Choosing N-representability conditions beyond P, Q and G: 5 electrons in 5 orbitals of the aminomethyl radical with the three bonds at N in one plane

The aminomethyl radical (CH₄N, SMILES [CH2]N), with the three bonds at N in one plane. Bond lengths in Å: C–N 1.39; N–H5, N–H6 1.01. We keep 5 electrons in 5 localized ROHF/6-31G orbitals of the doublet, and freeze the other 12. Filled in the mean field: 1 = σ(N–H5), 2 = σ(N–H6). Half filled: 3 = π*(C–N). Empty: 4 = σ*(N–H5), 5 = σ*(N–H6).

H = Σ h_pq E_pq + ½ Σ (pq|rs)(E_pq E_rs − δ_qr E_ps), where E_pq = a_p†a_q + b_p†b_q, and a and b annihilate up and down electrons. Our bounds are for this finite model, defined by these rounded integrals, with h_pq = h_qp, (pq|rs) = (qp|rs) = (rs|pq) and all others zero. Repulsion integrals under 4 were replaced by their mean field. All energies are in millihartree.
h11 = −2805, h22 = −2805, h33 = −1512, h44 = −1737, h55 = −1737, h12 = −201, h13 = 5, h14 = −330, h15 = −29, h23 = 5, h24 = −29, h25 = −330, h34 = 1, h35 = 1, h45 = −30
(11|11) = 761, (11|22) = 473, (11|33) = 309, (11|44) = 682, (11|55) = 449, (22|22) = 761, (22|33) = 309, (22|44) = 449, (22|55) = 682, (33|33) = 517, (33|44) = 291, (33|55) = 291, (44|44) = 673, (44|55) = 426, (55|55) = 673
(12|12) = 22, (13|13) = 10, (14|14) = 171, (15|15) = 22, (23|23) = 10, (24|24) = 22, (25|25) = 171, (34|34) = 5, (35|35) = 5, (45|45) = 20
(11|12) = 23, (11|14) = 55, (11|15) = −9, (11|24) = 31, (11|25) = 122, (11|45) = −8, (22|12) = 23, (22|14) = 122, (22|15) = 31, (22|24) = −9, (22|25) = 55, (22|45) = −8, (33|13) = −5, (33|14) = 51, (33|15) = −9, (33|23) = −5, (33|24) = −9, (33|25) = 51, (33|45) = −14, (44|12) = 13, (44|14) = 10, (44|15) = −10, (44|24) = 24, (44|25) = 117, (44|45) = −11, (55|12) = 13, (55|14) = 117, (55|15) = 24, (55|24) = −10, (55|25) = 10, (55|45) = −11
(12|14) = 15, (12|15) = 17, (12|24) = 17, (12|25) = 15, (12|45) = 15, (13|23) = 6, (13|34) = 5, (14|24) = −9, (14|25) = 56, (14|45) = −12, (15|24) = 13, (15|25) = −9, (15|45) = 17, (23|35) = 5, (24|45) = 17, (25|45) = −12

How cheaply can we bound the energy E of the lowest doublet to within 0.05? The variational 2-RDM (two-electron reduced density matrix) lower bound, or bootstrap, is a semidefinite program. Its unknowns are the one- and two-body moments (expectation values), and it minimizes ⟨H⟩ under conditions that the true state meets. The moments that it finds, the minimizer, need not be those of any state. They can be taken real, and averaged over spin rotations. For an open shell, averaging over rotations makes the program smaller but the bound weaker. We start with the sum rules ⟨N⟩ = 5, ⟨E_pq N⟩ = 5⟨E_pq⟩ and ⟨S²⟩ = ¾, and with ⟨O†O⟩ ≥ 0 for every O that removes two electrons (the P condition), adds two (Q) or moves one (G). At each step we try further conditions, going on to larger ones, up to a limit, if none gains much. We shortlist them by their results, and from that list keep the cheapest that meets the target, or else the cheapest that gains at least three quarters as much as the best.

For orbital 1, say, α1 = a1†a1, β1 = b1†b1, n1 = E11, m1 = 2 − n1, q1 = n1 − 1, S1 is its spin, and z1, s1 and d1 project on zero, single and double occupation. A configuration lists the number of electrons in each orbital. The upper bound comes from a trial state, here the lowest doublet eigenvector, at −8181.020. Its main configurations, with their weights rounded down, are 22100 98.2%, 02120 0.76%, 20102 0.76%, 11111 0.15%, 11120 0.02%, 11102 0.02%. Numbers are computed in floating point unless they are called proved. Proved bounds are rounded outwards. Unproved energies and gains can be off by 1 in their last digit, as we round them so that they add up. Working uses the printed numbers, an expectation value given without working uses the unrounded moments, and a 0 may be a small number rounded.

Step 1. P, Q and G give −8182.238, which leaves a gap of 1.218. We show a few of the moments, rounded, in units of 10⁻⁴. We mostly pick ones that differ a lot from the trial state's, or that a test below depends on.
moment | meaning | trial state | minimizer
d4 | σ*(N–H5) doubly occupied | 80 | 86
z2 | σ(N–H6) empty | 78 | 85
m1q3 | holes in σ(N–H5) times excess electrons in π*(C–N) | 0 | −12
S2·S4 | spin correlation of σ(N–H6) and σ*(N–H5) | 4 | 7
S3·S4 | spin correlation of π*(C–N) and σ*(N–H5) | −1 | 13
S3·S5 | spin correlation of π*(C–N) and σ*(N–H6) | −1 | 13
E41² | a pair from σ(N–H5) to σ*(N–H5) | −1749 | −1793
Against the trial state, the minimizer changes the terms of H that move no electrons by +1.08. Among the others, it saves most on moving a pair from σ(N–H5) to σ*(N–H5) (−0.74), then a pair from σ(N–H6) to σ*(N–H6) (−0.74), then a pair from σ(N–H5) to σ*(N–H6) (−0.40).

Erdahl's T1 condition is ⟨O†O + OO†⟩ ≥ 0 for any sum O of products of three annihilators. The three-body terms cancel. T2 is like T1, but for products of a creator followed by two annihilators. The negative eigenvalues of the whole T1 matrix, over spin orbitals, add up to −340 in those units, with most weight on products of the orbitals 134 (22%), 235 (22%), 124 (11%) and 125 (11%). Those of T2 add up to −1367, led by 1†13 (7%), 2†23 (7%), 4†25 (6%) and 5†14 (6%).

To find the numbered tests, we scan thousands of simple inequalities at the minimizer, and pick a few that it breaks, favouring short ones with a large estimated gain.

(1) The spin of σ(N–H6) can couple to σ*(N–H5) only while that holds one electron, and S2·S4 is −¾ in a singlet and ¼ in a triplet. So S2·S4 ≤ ¼ s4.
⟨¼ s4 − S2·S4⟩ = ¼(11) − 7 = −4.25, which is impossible. The trial state gives 0.6.

(2) The spin of σ(N–H6) can't pair fully with σ(N–H5) and σ*(N–H6) at once. They have spin j ≤ 1, and its product with a spin ½ is at least −(j + 1)/2. So S2·(S1 + S5) ≥ −s2.
⟨s2 + S1·S2 + S2·S5⟩ = 13 + (−9) + (−8) = −4, which is impossible. The trial state gives 2.4. Mixing in 4/6.4 ≈ 62% of the trial state would repair it, so alone it can close at most that much of the gap.

(3) An orbital that is empty or doubly occupied acts as a spin ½ (Anderson's pseudospin), which adding a pair flips. W = ¼[(n1 − 1)(n3 − 1) + (E13² + E31²)] is a product of the pseudospins of σ(N–H5) and π*(C–N). It is ¼ or −¾ if neither is singly occupied, and otherwise 0. So W ≤ ¼(1 − s3).
⟨¼(1 − s3) − W⟩ = ⟨¼ − ¼ q3 − ¼ s3 + ¼ m1q3 − ½ E31²⟩ = 2500 − ¼(0) − ¼(9999) + ¼(−12) − ½(0) = −2.75, which is impossible. The trial state gives 0.

T2′ extends T2 by letting each of its two squares add its own single annihilators, on any of the same orbitals, to O. Braces limit O to some orbitals. Three sets in braces give the orbitals for each of O's three factors. Doublet or quartet limits O to that spin. We can ask that a few orbitals have a positive reduced density matrix, with only the electron numbers and spins that the other orbitals can complete. Its higher moments are new unknowns, shared with any other condition on those orbitals. The stability condition is ⟨[O†, [H, O]]⟩ ≥ 0 for every combination O of the E_pq, which keeps N and S and so can't lower the energy.
A condition's cost is its number of Lagrange multipliers: one for an equation or inequality, and r(r + 1)/2 for each spin block with r rows, which makes 1000 for P, Q and G. Its least eigenvalue is that of its matrix at the current minimizer, in the moments' units, with a row for each distinct product of operators. Its gain is the rise in the bound when we add it and solve again. A density matrix has a row for each allowed state. Higher moments are chosen to make the least eigenvalue as large as possible, even where kept conditions share them.
To search for good orbitals for a type of condition, we estimate the gains of many choices, solve with up to three of the most promising, and list the best. Other candidates may just take the orbitals of a numbered test. In all we solve with 21 conditions, and list 11.
condition | cost | least eigenvalue | gain
(2) alone | 1 | – | 0.015
(1) alone | 1 | – | 0.022
density matrix of {2,4} | 15 | −2.2 | 0.023
density matrix of {1,3} | 15 | −1.4 | 0.019
(2) for every choice of orbitals | 30 | – | 0.026
T2 on {1,3} | 39 | −5.4 | 0.019
quartet T2 on {2,4,5} | 45 | −8.7 | 0.124
density matrix of {1,2,4} | 103 | −0.74 | 0.307
T1 on {1,2,4,5} | 220 | −11 | 0.993
T2′ on {1,4,5}†{4}{1,2} | 231 | −9.0 | 0.245
stability condition | 325 | – | 0.000
Nothing comes from the stability condition, since P, Q and G are the same in any orbitals, so that no rotation of the minimizer can lower its energy. We keep T1 on {1,2,4,5}, and the gap falls to 0.225.

Step 2. The unit is now 10⁻⁵.
moment | meaning | trial state | minimizer
d4 | σ*(N–H5) doubly occupied | 801 | 811
S3·S4 | spin correlation of π*(C–N) and σ*(N–H5) | −7 | 239
S3·S5 | spin correlation of π*(C–N) and σ*(N–H6) | −7 | 239
E21 | an electron from σ(N–H5) to σ(N–H6) | 372 | 363
E41E52 | electrons from σ(N–H5) to σ*(N–H5) and from σ(N–H6) to σ*(N–H6) | −7260 | −7474

The negative eigenvalues of T1 add up to −1947, led by 134 (38%), 235 (38%), 135 (7%) and 234 (7%). Those of T2 add up to −6454, led by 1†13 (13%), 2†23 (13%), 3†14 (11%) and 3†25 (11%).

(4) X = β3 + α4 + α5 − β4 − β5 takes integer values, so X(X − 1) ≥ 0.
⟨½X(X − 1)⟩ = ⟨β4 + β5 + β3α4 − β3β4 + β3α5 − β3β5 − α4β4 + α4α5 − β4α5 − α4β5 + β4β5 − α5β5⟩ = 894 + 894 + 363 − 523 + 363 − 523 − 811 + 28 − 70 − 70 + 28 − 811 = −238, which is impossible. The trial state gives 98.

(5) The spin of π*(C–N) can couple to σ*(N–H5) only while that holds one electron. So S3·S4 ≤ ¼ s4.
⟨¼ s4 − S3·S4⟩ = ¼(168) − 239 = −197, which is impossible. The trial state gives 49.

We solve with 17 conditions, and list 8.
condition | cost | least eigenvalue | gain
density matrix of {3,4} | 15 | −100 | 0.001
(4) for every choice of orbitals | 30 | – | 0.001
T2 on {3,4} | 39 | −242 | 0.001
quartet T2 on {1,2,3} | 45 | −306 | 0.003
T2 on {3}†{1,2}{3,4,5} | 99 | −363 | 0.058
density matrix of {1,2,4} | 103 | −0.52 | 0.008
density matrix of {3,4,5} | 103 | −36 | 0.006
T1 on {1,2,3,4} | 220 | −291 | 0.020
The last addition has cut the gain of the density matrix of {1,2,4} from 0.307 to 0.008. We keep T2 on {3}†{1,2}{3,4,5}, and the gap falls to 0.167.

Step 3. The unit is now 10⁻⁶.
moment | meaning | trial state | minimizer
q3 | excess electrons in π*(C–N) | −6 | −164
s3 | π*(C–N) singly occupied | 999994 | 999744
S3·S4 | spin correlation of π*(C–N) and σ*(N–H5) | −75 | 12
S3·S5 | spin correlation of π*(C–N) and σ*(N–H6) | −75 | 12
E41E52 | electrons from σ(N–H5) to σ*(N–H5) and from σ(N–H6) to σ*(N–H6) | −72598 | −74544

The negative eigenvalues of T1 add up to −5247, led by 134 (17%), 235 (17%), 145 (9%) and 245 (9%). Those of T2 add up to −19621, led by 3†14 (7%), 3†25 (7%), 1†25 (5%) and 2†14 (5%).

(6) While π*(C–N) holds one electron, the other orbitals have spin 0 or 1, to make ½ in all. Then S3·S = ½(S² + S3² − (S − S3)²) is ¾ or −¼. So S3·S ≤ ¾ s3.
⟨S3·S⟩ = ⟨¾ s3 + S1·S3 + S2·S3 + S3·S4 + S3·S5⟩ = ¾(999744) + 13 + 13 + 12 + 12 = 749858
⟨¾ s3 − S3·S⟩ = ¾(999744) − 749858 = −50, which is impossible. The trial state gives 156. So alone it can close at most 50/206 ≈ 24% of the gap.

We solve with 25 conditions, and list 12.
condition | cost | least eigenvalue | gain
(6) alone | 1 | – | 0.004
(6) for every choice of orbitals | 5 | – | 0.004
quartet T2 on {1,2,5} | 45 | −7.1 | 0.001
T2 on {1,2}†{3}{1,2,3} | 65 | −98 | 0.000
T2′ on {1,2} | 81 | 382 | 0.000
density matrix of {1,2,4} | 103 | −4.3 | 0.006
T1 on {1,2,3,4} | 220 | −452 | 0.006
T2′ on {1,2,4}†{3}{1,4} | 231 | −73 | 0.001
density matrices of {1,2,4}, {1,2,5}, {1,3,4} and {2,3,5} | 412 | −20 | 0.023
T2 on {1,2,3,4,5}†{3}{1,2,4} | 585 | −229 | 0.008
all of T1 | 875 | −850 | 0.051
T2′ on {1,2,4,5}†{3}{1,2,4,5} | 1039 | −411 | 0.082
We keep T2′ on {1,2,4,5}†{3}{1,2,4,5}, and the gap falls to 0.085.

Step 4. The unit is now 10⁻⁵.
moment | meaning | trial state | minimizer
q3 | excess electrons in π*(C–N) | −1 | −7
s3 | π*(C–N) singly occupied | 99999 | 99985
q3n4 | excess electrons in π*(C–N) times electrons in σ*(N–H5) | 0 | −9
E41² | a pair from σ(N–H5) to σ*(N–H5) | −17494 | −17508
E41E52 | electrons from σ(N–H5) to σ*(N–H5) and from σ(N–H6) to σ*(N–H6) | −7260 | −7418
Against the trial state, the minimizer changes the terms of H that move no electrons by +0.161. Among the others, it saves most on moving two electrons from σ(N–H5) and σ(N–H6) to σ*(N–H5) and σ*(N–H6) (−0.158).

The negative eigenvalues of T1 add up to −353, led by 134 (15%), 235 (15%), 145 (13%) and 245 (13%). Those of T2 add up to −1065, led by 1†25 (9%), 2†14 (9%), 3†14 (8%) and 3†25 (8%).

We solve with 14 conditions, and list 7.
condition | cost | least eigenvalue | gain
T2 on {1,2}†{1,2}{3,4,5} | 378 | −11 | 0.000
T2′ on {2,3,5}†{2,3}{3,5} | 423 | −7.6 | 0.000
T2 on {1,2,5} | 423 | −0.68 | 0.000
density matrix of {1,2,4,5} | 750 | −0.30 | 0.083
all of T1 | 875 | −51 | 0.016
quartet T2 | 1275 | −32 | 0.001
T2 on {1,2,4,5} | 2380 | −10 | 0.017
We keep the density matrix of {1,2,4,5}, and the gap falls to 0.002.

These four additions cost 2108, and meet the target. Leaving out each addition in turn would lose 0.000, 0.000, 0.042 and 0.083. So T2′ on {1,2,4,5}†{3}{1,2,4,5}, the costliest that the target can spare, could now be dropped, which would save 1039 and leave a gap of 0.044. For comparison, P, Q and G would leave 0.116 with all of T1 at a cost of 875, or 0.017 with all of T2′ at a cost of 10455.

For the member of the multiplet with Sz = S, which S₊ annihilates, instead of the average over rotations, P, Q and G alone would cost 2795 and leave an energy gap of 0.799.

For the conditions that we kept, the Lagrange multipliers write H as a constant plus terms with nonnegative expectation values (a sum-of-squares certificate, too long to print). Rounding them and the trial state, checking in exact arithmetic and rounding the result outwards proves −8181.023 ≤ E ≤ −8181.019.
Evaluating the certificate in the trial state shows where the remaining gap is, rounded so as to add up: 0.001 in G and 0.001 in T2′ on {1,2,4,5}†{3}{1,2,4,5}. The other conditions have under 0.001 each.